The best order of 7 unequal inverse-square repellers on a ring

7 classical particles move on a circle of radius 1: 4 of kind A (charge q = 2), 2 of kind B (charge q = 4) and 1 of kind C (charge q = 9). A pair at chord distance r adds qq′/r². Find the order in the ground state, and enclose its energy E₀.

Bounds, including the cost of other orders, are rounded outwards (lower ones down, upper ones up), and the closest rival's energy down and its slack up. Percentages come from the printed bounds.

Clusters first. Each pair is best off diametrically opposite, which gives AA 6 × 1, AB 8 × 2, AC 4 × 4.5, BB 1 × 4, BC 2 × 9. So E₀ ≥ 62. The sum of a triple's three such pair energies has the minimum (certified as below) AAA 4.000 (×4), AAB 6.562 (×12), AAC 12.541 (×6), ABB 10.472 (×4), ABC 19.569 (×8), BBC 28.718 (×1). Each pair lies in 5 triples, and dividing the total by 5 gives E₀ ≥ 79.42. The 35 clusters of 4, divided by 10, give 96.54. The 21 clusters of 5, divided by 10, give 113.77.

In a fixed cyclic order a pair's angle θ stays between 0 and 2π, and with r = 2 sin(θ/2) its energy has a second derivative of at least (1/8)qq′. Under shifts δ with Σqδ = 0, the pairs' Taylor terms ½ × (1/8)qq′(δ − δ′)² add up to (25/16)Σqδ², as Σq = 25. So trial angles with net torques G (per radian) bound their whole order by E ≥ E_trial − Σ (4/25)G²/q. Take AABABAC at 0, 40.1, 88.1, 136.3, 184.6, 234, 297.4 degrees. For each later particle, a row gives the distance, the pair energy and the torque on that particle, each calculated from the angles.
A₁ | 0.686, 8.5078, 23.312 | 1.391, 4.1372, 4.277 | 1.856, 1.1608, 0.465 | 1.998, 2.0032, −0.08 | 1.782, 1.2596, −0.642 | 1.039, 16.6728, −27.422
A₂ | 0.813, 12.0894, 27.153 | 1.489, 1.8051, 1.62 | 1.905, 2.2049, 0.706 | 1.985, 1.0149, −0.124 | 1.562, 7.378, −5.9
B₃ | 0.817, 11.9952, 26.816 | 1.492, 7.1865, 6.414 | 1.912, 2.1881, 0.671 | 1.935, 9.615, −2.513
A₄ | 0.818, 11.9485, 26.649 | 1.506, 1.7637, 1.541 | 1.973, 4.6247, 0.77
B₅ | 0.836, 11.4539, 24.903 | 1.666, 12.9728, 8.619
A₆ | 1.051, 16.2972, 26.387
particle | G | slack
A₁ | 0.09 | 0.000648
A₂ | −0.143 | 0.00164
B₃ | 0.042 | 7.06×10⁻⁵
A₄ | −0.059 | 0.000278
B₅ | 0.167 | 0.00112
A₆ | −0.038 | 0.000116
C₇ | −0.059 | 6.19×10⁻⁵
The rows' pair energies sum to 33.7414 + 24.4923 + 30.9848 + 18.3369 + 24.4267 + 16.2972. The minimum for AABABAC is therefore in [148.2753, 148.2793].

trial for AABABAC | lower | upper | gap/E₀
equal spacing | −24 | 156 | 121%
equilibrium rounded to 5° | 132 | 149 | 11%
equilibrium rounded to 1° | 147.91 | 148.30 | 0.26%
equilibrium rounded to 0.1° | 148.2753 | 148.2793 | 0.0027%
Measured from the final upper bound, the cluster bounds leave 58%, 46%, 35% and 23%.

The closest rival, AABBAAC, taken at 0, 40.1, 88.3, 146.5, 194.7, 234.8, 297.4, has the torques −0.004, −0.043, 0.181, −0.181, 0.043, 0.004, 0, so it can't go below its energy less its slack, 148.430 − 0.003 = 148.427. Certifying all 9 orders (up to rotation and reflection) at their equilibria, in interval arithmetic, took 0.02 s.
rank | order | spacings, each to the nearest degree | E, at least
1 | AABABAC | 40, 48, 48, 48, 49, 63, 63 | 148.2791
2 | AABBAAC | 40, 48, 58, 48, 40, 63, 63 | 148.430
3 | AABACAB | 39, 48, 49, 63, 63, 49, 48 | 148.486
4 | AAABBAC | 40, 39, 48, 58, 50, 63, 62 | 148.696
5 | AABAABC | 40, 48, 48, 39, 48, 75, 63 | 149.29
6 | AAABABC | 40, 39, 48, 48, 49, 75, 62 | 149.35
7 | AAABACB | 39, 39, 48, 49, 63, 75, 48 | 149.59
8 | AAAABBC | 39, 39, 39, 48, 59, 75, 62 | 149.96
9 | AAAABCB | 39, 38, 39, 48, 74, 74, 48 | 150.74
The first equilibrium's energy is at most 148.2792. So 148.2791 ≤ E₀ ≤ 148.2792, and the ground state is AABABAC. Any inequivalent order costs at least 0.15 more, about 0.10% of E₀.